Diamagnetism and the Landau bound combined

(a) A particle in the plane has H = Π² + V, where Π = p − A and ħ = 2m = 1. The field curl A is B = 6r + 1, and V = r⁴. Enclose its lowest energy E₀ over all angular momenta.
(b) As in (a), with B = 6r + 4.
(c) As in (a), with B = 6r + 6.

Bounds are rounded outwards (lower ones down, upper ones up). Gaps and percentages come from the rounded numbers as printed.

(a) As [Π₁, Π₂] = iB, Π² − B is a square. By the diamagnetic inequality also Π² ≥ div W − W² for any radial field W, with div W = W′ + W/r. Mixing them in shares θ and 1 − θ gives H ≥ U = V + θB + (1 − θ)(div W − W²).

θ = 1 has U = r⁴ + 6r + 1, and so E₀ ≥ 1.

θ = 0 with W = r²/2 + r has
  U = r⁴ + (−r⁴/4 − r³ − r² + 3r/2 + 2) = 3r⁴/4 − r³ − r² + 3r/2 + 2
  U − 2 = 3r⁴/4 − r³ − r² + 3r/2 = (3/4)r²(r − 3/2)² + (5/4)r(r − 43/40)² + 71r/1280 ≥ 0
so E₀ ≥ 2.

θ = 2/3 with W = 3r + 1/3 has
  U = r⁴ + (2/3)(6r + 1) + (1/3)(−9r² − 2r + 53/9 + 1/(3r)) = r⁴ − 3r² + 10r/3 + 71/27 + 1/(9r)
  r(U − 37/10) = r⁵ − 3r³ + 10r²/3 − 289r/270 + 1/9 = (r − 1/4)²[r(r − 1)² + (5/2)(r − 4/5)² + 13r/135 + 8/45] + 197r³/2160 + 313r²/4320 ≥ 0
so E₀ ≥ 37/10 = 3.7.

Upper bound. Take A azimuthal, of size 2r² + r/2. Radial states see the potential 5r⁴ + 2r³ + r²/4. The state ψ = e^(−a²r²/2) has ⟨rⁿ⁺²⟩/⟨rⁿ⟩ = (n + 2)/(2a²) and ⟨r⟩ = √π/(2a), and kinetic energy a². So ⟨H⟩ = a² + 10/a⁴ + 3√π/(2a³) + 1/(4a²), which has a minimum near a = 1.74, and a = 7/4 gives E₀ ≤ 49/16 + 2560/2401 + 96√π/343 + 4/49 < 4.71.

So 3.70 ≤ E₀ ≤ 4.71, a gap of 23% of ⟨Π²⟩ (4.44). Numerically (uncertified) E₀ ≈ 4.654. On the same scale the lower bounds 1.00, 2.00 and 3.70 miss it by 82%, 60% and 21%, and the upper by 1.3%.

(b) θ = 1 has U = r⁴ + 6r + 4, and so E₀ ≥ 4.

θ = 0 with W = r has
  U = r⁴ + (2 − r²) = r⁴ − r² + 2
  U − 7/4 = r⁴ − r² + 1/4 = (r² − 1/2)² ≥ 0
so E₀ ≥ 7/4 = 1.75.

θ = 3/4 with W = 7r/2 + 1/2 has
  U = r⁴ + (3/4)(6r + 4) + (1/4)(−49r²/4 − 7r/2 + 27/4 + 1/(2r)) = r⁴ − 49r²/16 + 29r/8 + 75/16 + 1/(8r)
  r(U − 47/8) = r⁵ − 49r³/16 + 29r²/8 − 19r/16 + 1/8 = (r − 1/4)²[(r − 1)²(r + 2) + r²/2] + r³/8 + 3r²/32 ≥ 0
so E₀ ≥ 47/8 = 5.875.

Upper bound. Take A azimuthal, of size 2r² + 2r. Radial states see the potential 5r⁴ + 8r³ + 4r². The state ψ = e^(−a²r²/2) has ⟨rⁿ⁺²⟩/⟨rⁿ⟩ = (n + 2)/(2a²) and ⟨r⟩ = √π/(2a), and kinetic energy a². So ⟨H⟩ = a² + 10/a⁴ + 6√π/a³ + 4/a², which has a minimum near a = 2.02, and a = 2 gives E₀ ≤ 4 + 5/8 + 3√π/4 + 1 = 45/8 + 3√π/4 < 6.955.

So 5.875 ≤ E₀ ≤ 6.955, a gap of 16% of ⟨Π²⟩ (6.81). Numerically (uncertified) E₀ ≈ 6.9219. On the same scale the lower bounds 4.000, 1.750 and 5.875 miss it by 43%, 76% and 15%, and the upper by 0.49%.

(c) θ = 1 has U = r⁴ + 6r + 6, and so E₀ ≥ 6.

θ = 0 with W = r has
  U = r⁴ + (2 − r²) = r⁴ − r² + 2
  U − 7/4 = r⁴ − r² + 1/4 = (r² − 1/2)² ≥ 0
so E₀ ≥ 7/4 = 1.75.

θ = 9/10 with W = 6r + 1 has
  U = r⁴ + (9/10)(6r + 6) + (1/10)(−36r² − 12r + 11 + 1/r) = r⁴ − 18r²/5 + 21r/5 + 13/2 + 1/(10r)
  r(U − 61/8) = r⁵ − 18r³/5 + 21r²/5 − 9r/8 + 1/10 = (r − 1)²[r(r − 1/4)² + (5/2)(r − 1/5)² + r/80] + 13r³/40 + r²/4 ≥ 0
so E₀ ≥ 61/8 = 7.625.

Upper bound. Take A azimuthal, of size 2r² + 3r. Radial states see the potential 5r⁴ + 12r³ + 9r². The state ψ = e^(−a²r²/2) has ⟨rⁿ⁺²⟩/⟨rⁿ⟩ = (n + 2)/(2a²) and ⟨r⟩ = √π/(2a), and kinetic energy a². So ⟨H⟩ = a² + 10/a⁴ + 9√π/a³ + 9/a², which has a minimum near a = 2.21, and a = 9/4 gives E₀ ≤ 81/16 + 2560/6561 + 64√π/81 + 16/9 < 8.631.

So 7.625 ≤ E₀ ≤ 8.631, a gap of 12% of ⟨Π²⟩ (8.52). Numerically (uncertified) E₀ ≈ 8.6029. On the same scale the lower bounds 6.000, 1.750 and 7.625 miss it by 31%, 80% and 11%, and the upper by 0.33%.